Delsarte–Yudin bounds for 47 particles on the sphere S⁵ with the attractive–repulsive power law r² − 3r

N = 47 classical particles lie on the unit sphere in ℝ⁶, and r is the chord between two. The energy E sums r² − 3r over all 1081 pairs, and E₀ is its minimum. Particles may coincide.

Bounds, including those on the energy's second difference in N, are rounded outwards (lower ones down, upper ones up). Gaps and the slack on the trial come from the printed bounds.

Write r² − 3r as f(t), with t = x·y = 1 − r²/2. The zonal polynomials of S⁵ are P₁ = t, P₂ = (6t² − 1)/5, P₃ = (8t³ − 3t)/5, P₄ = (80t⁴ − 48t² + 3)/35, P₅ = (24t⁵ − 20t³ + 3t)/7, … By the addition theorem, each structure factor S_k = 1 + (2/47) Σ_pairs P_k(t) is a sum of squares. For h = Σ c_k P_k,
E = 1104.5 c₀ − 23.5 h(1) + Σ_pairs (f − h) + 23.5 Σ_(k≥1) c_k S_k,
so E₀ ≥ 1104.5 c₀ − 23.5 h(1) if h ≤ f and c₁, c₂, … ≥ 0. Numerically f = −2.14 + 0.258 P₁ + 0.579 P₂ + 0.289 P₃ + 0.179 P₄ + 0.123 P₅ + 0.0903 P₆ + 0.0694 P₇ + 0.0552 P₈ + … No coefficient with 1 ≤ k ≤ 20 is below −10⁻⁵.

Linear programs find h, and interval arithmetic proves h ≤ f. The dual optimum (uncertified) gives a particle w partners at each contact point t, and its first negative S_k shows the least degree worth trying next.
degree | t (w) with w ≥ 0.01 | f(t) | lower bound | next S_k ≤ −0.002 (k ≤ 14) | seconds
1 | −0.022 (46) | −2.245 | −2426.9 | S₂ = −8.2 | 0.03
2 | −1 (6.2), 0.13 (39.8) | −2, −2.217 | −2365.5 | S₃ = −8.1 | 0.03
3 | −0.449 (20.6), 0.324 (25.4) | −2.209, −2.136 | −2344.29 | S₄ = −1.9 | 0.05
4 | −1 (1.2), −0.336 (23.2), 0.372 (21.6) | −2, −2.232, −2.106 | −2342.235 | S₅ = −0.60 | 0.04
5 | −0.84 (2.7), −0.292 (22.7), 0.382 (20.6) | −2.075, −2.238, −2.099 | −2342.018 | S₈ = −0.53 | 0.05
8 | −1 (0.39), −0.769 (2.7), −0.285 (22.3), 0.383 (20.5) | −2, −2.105, −2.239, −2.099 | −2342.009 | – | 0.06

The best of 300 descents has, numerically, 9 kinds of site, with t from −0.998 to 0.513. Its S_k start 2×10⁻⁸, 1.8×10⁻⁵, 0.0027, 0.018, 0.097, 3.5, 0.24, 1.1. Its verified energy gives −2342.009 ≤ E₀ ≤ −2341.760. Random positions average −2312.30, so the correlation energy (the amount that the upper bound saves) is 29.46. Relative to the correlation energy, the gap is 289% at degree 1, 81% at 2, 8.6% at 3, 1.6% at 4, 0.88% at 5 and 0.85% at 8.

A short certificate is exactly
h = −2.14318 + 0.2385 P₁ + 0.5322 P₂ + 0.2106 P₃ + 0.0767 P₄ + 0.0172 P₅,
with h ≤ f proved on 18 subintervals. It has h(1) = −1.06798 against f(1) = 0, so E₀ ≥ −2342.045. Its slack on the trial is 0.285. From unrounded values, the S_k supply 29.9% of that, including S₃ (4.7%), S₄ (11.3%) and S₅ (13.8%). The table shares out the rest, assigning the trial's pairs to the nearest local minimum of f − h.
t | P₁, P₂, P₃, P₄, P₅ | f | h | pairs | share of slack
−0.845 | −0.845, 0.657, −0.458, 0.272, −0.115 | −2.07281 | −2.07281 | 27 | 4.1%
−0.291 | −0.291, −0.098, 0.135, −0.014, −0.061 | −2.23858 | −2.23861 | 540 | 17.5%
0.382 | 0.382, −0.025, −0.14, −0.066, 0.032 | −2.09927 | −2.09929 | 514 | 48.5%

The same h gives E₀ ≥ −1.07159N² + 0.53399N for every N.
N | lower | upper
45 | −2145.941 | −2145.761
46 | −2242.921 | −2242.683
47 | −2342.045 | −2341.760
48 | −2443.312 | −2443.078
49 | −2546.723 | −2546.411
With the best bounds for 47, this puts E₀(48) − 2E₀(47) + E₀(46) between −2.72 and −1.74.